Bounding an observable with 2-RDM conditions: two C–H σ bonds and one lone pair of trimethylamine with the three bonds at N each 8° out of plane

Trimethylamine (C₃H₉N, SMILES CN(C)C, with its heavy atoms numbered from the left), with the three bonds at N each 8° out of plane. Bond lengths in Å: C4–H11, C4–H12 1.09. We keep 6 electrons in 5 delocalized RHF/6-31G orbitals, named by their main parts, and freeze the other 28. Filled in the mean field: 1 = σ(C4–H11) + σ(C4–H12), 2 = σ(C4–H11) − σ(C4–H12), 3 = p(N). Empty: 4 = σ*(C4–H11) + σ*(C4–H12), 5 = σ*(C4–H11) − σ*(C4–H12).

H = Σ h_pq E_pq + ½ Σ (pq|rs)(E_pq E_rs − δ_qr E_ps), where E_pq = a_p†a_q + b_p†b_q, and a and b annihilate up and down electrons. Our bounds are for this finite model, defined by these rounded integrals, with h_pq = h_qp, (pq|rs) = (qp|rs) = (rs|pq) and all others zero. All energies are in millihartree.
h11 = −2832, h22 = −2552, h33 = −2160, h44 = −1833, h55 = −1810, h13 = −27, h14 = −288, h25 = −194, h34 = −18
(11|11) = 596, (11|22) = 525, (11|33) = 282, (11|44) = 557, (11|55) = 512, (22|22) = 525, (22|33) = 280, (22|44) = 504, (22|55) = 521, (33|33) = 653, (33|44) = 270, (33|55) = 285, (44|44) = 554, (44|55) = 509, (55|55) = 547
(12|12) = 135, (13|13) = 13, (14|14) = 116, (15|15) = 52, (23|23) = 5, (24|24) = 68, (25|25) = 119, (34|34) = 6, (35|35) = 3, (45|45) = 105
(11|13) = 39, (11|14) = 90, (11|25) = 18, (11|34) = −4, (22|13) = 32, (22|14) = 42, (22|25) = 37, (22|34) = −9, (33|13) = −52, (33|14) = 25, (33|25) = 39, (33|34) = 36, (44|13) = 37, (44|14) = 74, (44|25) = 9, (44|34) = −7, (55|13) = 29, (55|14) = 45, (55|25) = 53, (55|34) = −9
(12|15) = −40, (12|23) = 23, (12|24) = −58, (12|35) = −10, (12|45) = 108, (13|14) = 3, (13|25) = −8, (13|34) = −6, (14|25) = 81, (14|34) = 14, (15|23) = −8, (15|24) = 55, (15|35) = 11, (15|45) = −49, (23|24) = −12, (23|35) = −2, (23|45) = 19, (24|35) = 11, (24|45) = −64, (25|34) = 12, (35|45) = −12

We want two-sided bounds on A = n4 + n5, the number of electrons excited into orbitals 4 and 5, in the lowest singlet. Which conditions matter for it? The variational 2-RDM (two-electron reduced density matrix) lower bound, or bootstrap, is a semidefinite program. Its unknowns are the one- and two-body moments (expectation values), and it minimizes ⟨H⟩ under conditions that the true state meets. The moments that it finds, the minimizer, need not be those of any state. They can be taken real, and averaged over spin rotations and the changes of orbitals' signs that leave H unchanged. We start with the sum rules ⟨N⟩ = 6, ⟨E_pq N⟩ = 6⟨E_pq⟩ and ⟨S²⟩ = 0, and with ⟨O†O⟩ ≥ 0 for every O that removes two electrons (the P condition), adds two (Q) or moves one (G). To bound A, we minimize ⟨A⟩ or ⟨−A⟩ instead, with the ceiling ⟨H⟩ ≤ −9304.17, which is just above the energy of the trial state. At each step we try further conditions, going on to larger ones, up to a limit, if none gains much. We shortlist them by their results, and from that list keep the cheapest that narrows the range at least half as much as the best. Tables also give the gain in the energy bound.

For orbital 1, say, α1 = a1†a1, β1 = b1†b1, α1′ = 1 − α1, n1 = E11, m1 = 2 − n1, S1 is its spin, and z1, s1 and d1 project on zero, single and double occupation. A configuration lists the number of electrons in each orbital. We compare with a trial state, here the lowest singlet eigenvector, at −9304.182. Its main configurations, with their weights rounded down, are 22200 98.1%, 11211 0.67%, 20202 0.51%, 02220 0.34%, 20220 0.16%, 02202 0.05%. Numbers are computed in floating point unless they are called proved. Proved bounds are rounded outwards. Unproved energies and gains can be off by 1 in their last digit, as we round them so that they add up. Working uses the printed numbers, an expectation value given without working uses the unrounded moments, and a 0 may be a small number rounded.

The trial state has ⟨A⟩ = 0.03680. Adding λA to H, made Hermitian, would change its energy by λ⟨A⟩ − ½χλ² to second order, with χ = 0.0847 per hartree. So actual states with a small extra energy g can shift ⟨A⟩ by about √(2χg). P, Q and G bound the energy by −9305.216, which is g = 1.046 below the ceiling, and that suggests a range of ±0.01331. Diagonalizing H + λA for all λ shows that actual singlet states within that g shift it by −0.01210 and +0.01452 at most.

Step 1. The range is 0.02563 to 0.05256, a width of 0.02693. We always look at the end that is further from the trial state's value. Here that is the upper end, the minimizer of ⟨−A⟩. We show a few of the moments, rounded, in units of 10⁻⁵. We mostly pick ones that differ a lot from the trial state's, or that A or a test below depends on.
moment | meaning | trial state | minimizer
m1 | holes in orbital 1 | 1526 | 2283
n4 | electrons in orbital 4 | 1783 | 2387
n5 | electrons in orbital 5 | 1897 | 2869
z2 | orbital 2 empty | 696 | 1035
m1n5 | holes in orbital 1 times electrons in orbital 5 | 967 | 1811
E52² | a pair from orbital 2 to orbital 5 | −14378 | −18157
E54² | a pair from orbital 4 to orbital 5 | 901 | 1435
Against the trial state, the minimizer changes the terms of H that move no electrons by +14.25. Among the others, it saves most on moving a pair from orbital 2 to orbital 5 (−4.50), then a pair from orbital 1 to orbital 4 (−3.49), then two electrons from orbitals 1 and 2 to orbitals 4 and 5 (−3.23).
With K = n4 + n5 electrons excited, ⟨K(K − 1)⟩/⟨K⟩ would be 1 for double excitations alone. It is 1.02 in the trial state and 1.19 in the minimizer, whose excitations come in larger bunches.

To find the numbered tests, we scan thousands of simple inequalities at the minimizer, and pick a few that it breaks, favouring short ones with a large estimated gain. For contrast, we sometimes add one that it meets.

(1) An orbital that is empty or doubly occupied acts as a spin ½ (Anderson's pseudospin), which adding a pair flips. W = ¼[(n4 − 1)(n5 − 1) + (E45² + E54²)] is a product of the pseudospins of orbitals 4 and 5. It is ¼ or −¾ if neither is singly occupied, and otherwise 0. So W ≤ ¼(1 − s5).
⟨¼(1 − s5) − W⟩ = ⟨¼ n4 + ½ d5 − ¼ n4n5 − ½ E54²⟩ = ¼(2387) + ½(1015) − ¼(1315) − ½(1435) = 58, so it holds. The trial state gives 107.

Erdahl's T1 condition is ⟨O†O + OO†⟩ ≥ 0 for any sum O of products of three annihilators. The three-body terms cancel.
(2) This tests the amplitude for moving two electrons from orbitals 2 and 4 to orbitals 1 and 5 with the T1 operators u = a1a5b5, v = a2a4b5 and w = a1a4b4, writing (u,v) for ⟨u†v + vu†⟩.
(u,u) = ⟨α1α5β5 + α1′α5′β5′⟩ = ⟨α1′ − α1′α5 − α1′β5 + α5β5⟩ = 1141 − 429 − 477 + 1015 = 1250
(v,v) = ⟨α2α4β5 + α2′α4′β5′⟩ = ⟨α2′ − α2′α4 − α2′β5 + α4β5⟩ = 1440 − 456 − 1052 + 534 = 466
(w,w) = ⟨α1α4β4 + α1′α4′β4′⟩ = ⟨α1′ − α1′α4 − α1′β4 + α4β4⟩ = 1141 − 831 − 774 + 787 = 323
(u,v) = ⟨a1†a5†a4a2⟩ = −835
(u,w) = ⟨a5†b5†b4a4⟩ = 717
(v,w) = ⟨a2†b5†b4a1⟩ = −375
For O = 3u + 3v − 2w, (O,O) = 9(1250) + 9(466) + 4(323) + 18(−835) − 12(717) − 12(−375) = −2398, which is impossible. The trial state gives 87.

T2 is like T1, but for products of a creator followed by two annihilators.
(3) This tests the amplitude for moving two electrons from orbitals 2 and 4 to orbitals 1 and 5 with the T2 operators u = b4†a1a5, v = b4†a2a4 and w = b5†a1a4.
(u,u) = ⟨α1β4′α5 + α1′β4α5′⟩ = ⟨α5 + α1′β4 − α1′α5 − β4α5⟩ = 1434 + 774 − 429 − 534 = 1245
(v,v) = ⟨α2α4β4′ + α2′α4′β4⟩ = ⟨α4 − α2′α4 + α2′β4 − α4β4⟩ = 1194 − 456 + 517 − 787 = 468
(w,w) = ⟨α1α4β5′ + α1′α4′β5⟩ = ⟨α4 − α1′α4 + α1′β5 − α4β5⟩ = 1194 − 831 + 477 − 534 = 306
(u,v) = ⟨a1†a5†a4a2⟩ = −835
(u,w) = ⟨−a5†b5†b4a4⟩ = −717
(v,w) = ⟨−a2†b5†b4a1⟩ = 375
For O = 4u + 4v + 3w, (O,O) = 16(1245) + 16(468) + 9(306) + 32(−835) + 24(−717) + 24(375) = −4766, which is impossible. The trial state gives 196.

(4) X = β1′ + β2′ + β3′ − α2′ takes integer values, so X(X − 1) ≥ 0.
⟨½X(X − 1)⟩ = ⟨α2′ − β1′α2′ + β1′β2′ + β1′β3′ − α2′β2′ − α2′β3′ + β2′β3′⟩ = 1440 − 514 + 118 + 0 − 1035 − 19 + 5 = −5, which is impossible. The trial state gives 11.6.

Braces limit O to some orbitals. Three sets in braces give the orbitals for each of O's three factors. We can ask that a few orbitals have a positive reduced density matrix, with only the electron numbers and spins that the other orbitals can complete. Its higher moments are new unknowns, shared with any other condition on those orbitals. A triangle inequality says that the probabilities of an occupation pattern on three spin orbitals and of its opposite have a nonnegative sum. The Brillouin conditions are ⟨[H, E_pq]⟩ = 0, which holds in any eigenstate.
A condition's cost is its number of Lagrange multipliers: one for an equation or inequality, and r(r + 1)/2 for each spin block with r rows, which makes 1000 for P, Q and G.
To search for good orbitals for a type of condition, we estimate the gains of many choices for the end that we look at, solve with up to three of the most promising, and list the best for that end. Other candidates may just take the orbitals of a numbered test. In all we solve with 17 conditions, and list 10. From a long list like this one we also drop some at random, but never the best of all for that end.
condition | cost | energy gain | least ⟨A⟩ | greatest ⟨A⟩ | width
(3) alone | 1 | 0.637 | 0.02938 | 0.04621 | 0.01683
(2) with any coefficients | 6 | 0.668 | 0.02990 | 0.04610 | 0.01620
Brillouin conditions | 10 | 0.000 | 0.02563 | 0.05256 | 0.02693
(4) for every choice of orbitals | 30 | 0.000 | 0.02563 | 0.05254 | 0.02691
T1 on {2,4,5} | 37 | 0.197 | 0.02647 | 0.05066 | 0.02419
T1 on {1,2}{4,5}{4,5} | 39 | 0.721 | 0.03036 | 0.04537 | 0.01501
density matrix of {1,2,3} | 91 | 0.001 | 0.02564 | 0.05253 | 0.02689
T1 on {4,5}{1,2,5}{1,4,5} | 146 | 0.792 | 0.03103 | 0.04427 | 0.01324
T2 on {4,5}†{1,2}{4,5} | 172 | 0.752 | 0.03065 | 0.04495 | 0.01430
all triangle inequalities | 240 | 0.000 | 0.02563 | 0.05254 | 0.02691
The Brillouin conditions close 0% of the energy gap, and 0% of the range. We keep (3) alone.

Step 2. We look at the upper end, the minimizer of ⟨−A⟩.
moment | meaning | trial state | minimizer
d5 | orbital 5 doubly occupied | 595 | 834
m2 | holes in orbital 2 | 2099 | 2671
n4 | electrons in orbital 4 | 1783 | 2205
n5 | electrons in orbital 5 | 1897 | 2416
E52² | a pair from orbital 2 to orbital 5 | −14378 | −16464

(5) W = 5 S4·S5 − 3 S1·S5 vanishes unless orbital 5 has an unpaired electron. If only orbital 4 has one too, W ≥ −15/4, and if only 1 has, W ≥ −¾. If both have, W is ½ in the quartet and −4 or 3 in the doublets. So W ≥ −4 s5.
⟨4 s5 + 5 S4·S5 − 3 S1·S5⟩ = 4(748) + 5(−575) − 3(126) = −261, which is impossible. The trial state gives 12.5.

(6) The spin of orbital 4 can couple to orbital 5 only while that holds one electron, and S4·S5 is −¾ in a singlet and ¼ in a triplet. So S4·S5 ≥ −¾ s5.
⟨¾ s5 + S4·S5⟩ = ¾(748) + (−575) = −14, which is impossible. The trial state gives 17.4.

Doublet or quartet limits O to that spin. The stability condition is ⟨[O†, [H, O]]⟩ ≥ 0 for every combination O of the E_pq, which keeps N and S and so can't lower the energy.
We solve with 17 conditions, and list 10.
condition | cost | energy gain | least ⟨A⟩ | greatest ⟨A⟩ | width
(6) alone | 1 | 0.010 | 0.02945 | 0.04609 | 0.01664
Brillouin conditions | 10 | 0.004 | 0.02940 | 0.04615 | 0.01675
density matrix of {4,5} | 15 | 0.010 | 0.02945 | 0.04609 | 0.01664
(5) for every choice of orbitals | 60 | 0.054 | 0.02998 | 0.04575 | 0.01577
density matrix of {1,4,5} | 91 | 0.082 | 0.03024 | 0.04525 | 0.01501
T1 on {1,2,4,5} | 220 | 0.217 | 0.03171 | 0.04322 | 0.01151
all triangle inequalities | 240 | 0.010 | 0.02945 | 0.04609 | 0.01664
doublet T2 on {2,4,5}†{1,2}{4,5} | 300 | 0.123 | 0.03071 | 0.04479 | 0.01408
stability condition | 325 | 0.000 | 0.02938 | 0.04621 | 0.01683
T2 on {1,4,5}†{4,5}{2,4,5} | 345 | 0.130 | 0.03080 | 0.04472 | 0.01392
We keep T1 on {1,2,4,5}.

Step 3. We look at the upper end, the minimizer of ⟨−A⟩. The unit is now 10⁻⁶.
moment | meaning | trial state | minimizer
d5 | orbital 5 doubly occupied | 5949 | 7193
m2 | holes in orbital 2 | 20988 | 24696
n4 | electrons in orbital 4 | 17828 | 20697
n5 | electrons in orbital 5 | 18974 | 22521
E51E42 | electrons from orbital 1 to orbital 5 and from orbital 2 to orbital 4 | −58627 | −66921

(7) This tests the spins and occupations of orbitals 1, 4 and 5 with the T2 operators u = b5†a4a5 and v = b1†a1a4.
(u,u) = ⟨α4α5β5′ + α4′α5′β5⟩ = ⟨β5 + α4α5 − α4β5 − α5β5⟩ = 11260 + 409 − 4393 − 7193 = 83
(v,v) = ⟨α1β1′α4 + α1′β1α4′⟩ = ⟨α1′ − α1′β1′ − α1′α4 + β1′α4⟩ = 8806 − 4676 − 6620 + 5926 = 3436
(u,v) = ⟨a1†b5†b1a5⟩ = −610
For O = 6u + v, (O,O) = 36(83) + 3436 + 12(−610) = −896, which is impossible. The trial state gives 321.

We solve with 16 conditions, and list 8.
condition | cost | energy gain | least ⟨A⟩ | greatest ⟨A⟩ | width
(7) with any coefficients | 3 | 0.002 | 0.03173 | 0.04317 | 0.01144
Brillouin conditions | 10 | 0.004 | 0.03176 | 0.04313 | 0.01137
T1 on {1,2,3} | 37 | 0.000 | 0.03171 | 0.04322 | 0.01151
(7) for every choice of orbitals | 60 | 0.004 | 0.03174 | 0.04312 | 0.01138
density matrix of {1,4,5} | 91 | 0.063 | 0.03252 | 0.04189 | 0.00937
quartet T2 on {1,2,3,4} | 300 | 0.078 | 0.03278 | 0.04162 | 0.00884
stability condition | 325 | 0.000 | 0.03171 | 0.04322 | 0.01151
doublet T2 on {4,5}†{4,5}{1,2,3,4} | 465 | 0.046 | 0.03234 | 0.04235 | 0.01001
We keep the density matrix of {1,4,5}.

T2′ extends T2 by letting each of its two squares add its own single annihilators, on any of the same orbitals, to O.
For comparison, we add whole conditions to P, Q and G in place of ours.
condition | cost | energy gap | width | width with the Brillouin conditions too
all of T1 | 875 | 0.030 | 0.00534 | 0.00534
all of T2′ | 10455 | 0.000 | 0.00281 | 0.00281

For the conditions that we kept, the Lagrange multipliers write A and −A as constants plus terms with nonnegative expectation values (sum-of-squares certificates, too long to print). Rounding them and the trial state, checking in exact arithmetic and rounding the result outwards proves 0.03251 ≤ ⟨A⟩ ≤ 0.04190.